Effective mass along ∇y from the ground state's density, in a rectangular lattice with plane group pg

In the infinite continuum, H = −∇² + (∇²√ρ)/√ρ has ground state √ρ, where

ρ = 1 + 0.5 C₁ + 0.4 C₂ − 0.25 C₃
C₁ = cos x
C₂ = sin x cos y
C₃ = sin 2x sin y

The coordinates are the phases of the reciprocal basis vectors, in which ∇² = ∂x² + 2∂y². For small k along ∇y the lowest band is φ|k|². Bound φ = m/m*, which is also a mean-field condensate's superfluid fraction at this density.

Bounds are rounded outwards (lower ones down, upper ones up). Percentages come from the printed numbers.

For periodic u, the state √ρ exp(iκ(y + u)) has energy κ²J, where J = ⟨ρ|∇(y + u)|²⟩ is a mean over the cell. The best u is exact to order κ², so φ = min J/2. Subdividing the cell proves 0.26 ≤ ρ ≤ 1.74, so φ ≥ 0.26. By Cauchy–Schwarz, any conserved current also gives a lower bound. A uniform one gives φ ≥ 1/⟨1/ρ⟩ ≥ 0.78, and straight streamlines (Leggett) the mean of each line's harmonic mean, φ ≥ 0.93. At fixed y, ρ averages to 1, so no u(y) improves on φ ≤ 1.

Any u has a residual r = ∇·ρ∇(y + u), and correcting it would lower J by exactly ⟨r (−∇·ρ∇)⁻¹ r⟩. Replacing ρ there by its extremes puts the minimum between J − R/0.26 and J − R/1.74, where R = ⟨r (−∇²)⁻¹ r⟩. These twelve waves are needed, with −∇²f = tf:

wave | t | mean square
f₁ = sin x sin y | 3 | 1/4
f₂ = sin 2x cos y | 6 | 1/4
f₃ = cos x | 1 | 1/2
f₄ = sin x cos y | 3 | 1/4
f₅ = sin 2x sin y | 6 | 1/4
f₆ = sin 2y | 8 | 1/2
f₇ = cos 3x | 9 | 1/2
f₈ = cos x cos 2y | 9 | 1/4
f₉ = sin 3x cos y | 11 | 1/4
f₁₀ = cos 2x sin 2y | 12 | 1/4
f₁₁ = cos 3x cos 2y | 17 | 1/4
f₁₂ = cos 4x sin 2y | 24 | 1/4

∇y·∇C₁ = 0, ∇y·∇C₂ = −2 f₁ and ∇y·∇C₃ = 2 f₂. So u = 0 has r = −0.8 f₁ − 0.5 f₂ and R = 0.8²×(1/4)/3 + 0.5²×(1/4)/6 ≈ 0.06375, giving 0.877 ≤ φ ≤ 0.982, which gains nothing from below. Next vary u in f₁ and f₂.

−∇·(C₁∇f₁) = 2 f₅
−∇·(C₂∇f₁) = f₆ − (3/2) f₁₀
−∇·(C₃∇f₁) = −(1/4) f₃ − (3/4) f₇ − (3/4) f₈ + (7/4) f₁₁
−∇·(C₁∇f₂) = 2 f₄ + 4 f₉
−∇·(C₂∇f₂) = (1/2) f₃ − (3/2) f₇ + (3/2) f₈ − (5/2) f₁₁
−∇·(C₃∇f₂) = f₆ − 3 f₁₂

With coefficients c₁ and c₂, J = 2 + 0.4 c₁ + 0.25 c₂ + 0.75 c₁² + 1.5 c₂². Near its minimum, u = −0.27 f₁ − 0.08 f₂ has J ≈ 1.9363 and
r = 0.01 f₁ − 0.02 f₂ + 0.032875 f₃ + 0.08 f₄ + 0.27 f₅ + 0.088 f₆ + 0.002625 f₇ + 0.098625 f₈ + 0.16 f₉ − 0.162 f₁₀ − 0.198125 f₁₁ + 0.06 f₁₂.
Then R ≈ 0.00663 (its largest parts being 46% from f₅, 8.8% from f₉ and 8.7% from f₁₁), so 0.955 ≤ φ ≤ 0.967. The best u has the symmetry of ∇y·∇ρ, and all such waves up to a cutoff give:

symmetrized waves in u | J/2 ≤ | φ ≥ | φ ≤ | width/(1 − φ) | time
6 with t ≤ 6 | 0.9660 | 0.9597 | 0.9651 | 15% | 0.8 ms
15 with t ≤ 12 | 0.9646 | 0.9625 | 0.9643 | 5.0% | 0.6 ms
37 with t ≤ 33 | 0.963909 | 0.963824 | 0.963896 | 0.20% | 0.8 ms
84 with t ≤ 75 | 0.9638773 | 0.9638752 | 0.9638770 | 0.0050% | 1 ms
191 with t ≤ 171 | 0.96387651 | 0.96387649 | 0.96387651 | 5.5×10⁻⁵% | 2 ms

So 1.03747730 ≤ m*/m ≤ 1.03747733. Second order in ρ − 1 gives 1 − 0.06375/2, which is provably too high, by about 12% of 1 − φ. Along ∇x, φ lies in [0.8286, 0.8287], so that direction is heavier.

Changing the modulation gives:

ρ | second order | certified φ
1 + 0.25 C₁ + 0.2 C₂ − 0.125 C₃ | 0.9920 | [0.9918, 0.9919]
1 + 0.4 C₂ − 0.25 C₃ | 0.9681 | [0.9667, 0.9668]
1 + 0.5 C₁ − 0.25 C₃ | 0.9948 | [0.9940, 0.9941]
1 + 0.5 C₁ + 0.4 C₂ | 0.9733 | [0.9707, 0.9708]